Temple and Schur bounds for Mn₄ as a three-armed star

All 4 sites are Mn³⁺ (s = 2). H = Σ J Sᵢ·Sⱼ over 3 bonds (model values, cm⁻¹):
J = 16 on 1–3
J = 12 on 1–4
J = 10 on 1–2
Bound E(S), the lowest energy of total spin S, and find the ground state's spin.

Bounds are rounded outwards (lower ones down, upper ones up), and the squared elements w and the terms of Schur's sum are rounded up. Errors and differences come from the printed numbers.

With S(…) summing spins, H is H₀ = 12 S₁·S(2,3,4) plus V = −2 S₁·S₂ + 4 S₁·S₃. If S(2,4) and S(2,3,4) have spins a and b, H₀ has Kambe's levels ε = −6 b(b+1) + 6 S(S+1) − 36. Piece by piece,
  −2 S₁·S₂ ≥ −2×2×2 = −8
  4 S₁·S₃ ≥ −4×2×(2 + 1) = −24
So V ≥ −8 − 24 = −32.

By Weyl, a sector's nth level is at least its nth ε − 32; ρ is this bound for n = 2. Its first Kambe state has ⟨H⟩ = η ≥ E, where each bond of V adds J × projection factors × the dot product of the groups it joins. V's squared elements w to other states follow from 6j symbols, and only nonzero ones are listed. Temple gives E ≥ η − Σw/(ρ − η) if η < ρ. The Schur complement gives E ≥ L if L < ρ and Σ w/(ε − 32 − L) ≤ η − L.

S = 4, 15 multiplets: (a, b) = (4, 6) at ε = −168, (3, 5) at −96, (4, 5) at −96, (2, 4) at −36, …
  η = −168 − 2×(1/3)×(−14) + 4×(1/3)×(−14) = −532/3, between −177.3334 and −177.3333, and ρ = −128.
  To (3, 5) at −96: w = 2²×52/33 < 6.304
  To (4, 5) at −96: w = (−2 − 2×4)²×52/99 < 52.53
  Temple: E ≥ −177.3334 − 58.834/49.3333 ≥ −178.526.
  Schur: L = −178.499 works, as 6.304/50.499 + 52.53/50.499 ≤ 0.1249 + 1.0403 = 1.1652 ≤ 1.1656.

S = 3, 17 multiplets: (a, b) = (3, 5) at ε = −144, (4, 5) at −144, (2, 4) at −84, (3, 4) at −84, …
  η = −144 − 2×(3/10)×(−12) + 4×(2/5)×(−12) = −156. The lowest ε is degenerate, so Weyl's E ≥ −176 stands.

Diagonalization certifies −178.09803 ≤ E(4) ≤ −178.09802. Errors from that upper end, relative to η − E ≈ −177.3333 + 178.09802 = 0.76472, with Schur and Ritz keeping the lowest Kambe states exactly:
  Weyl: ≥ −200 (2864%)
  Temple: ≥ −178.526 (56%)
  1 state: ≥ −178.499 (52%), ≤ −177.3333 (100%)
  3 states: ≥ −178.1015 (0.46%), ≤ −178.085 (1.7%)
  6 states: ≥ −178.09806 (<0.01%), ≤ −178.09789 (0.017%)
Second-order perturbation theory, −177.3333 − 6.304/72 − 52.53/72 ≈ −178.150, is too low by 6.8% of η − E.

For other spins Weyl gives E(2) ≥ −152 from (2, 4), E(5) ≥ −140 from (4, 6), E(1) ≥ −128 from (1, 3), and no less for the rest. So S = 4 is lowest, by between −176 + 178.09802 = 2.09802 and −156 + 178.09803 = 22.09803 cm⁻¹.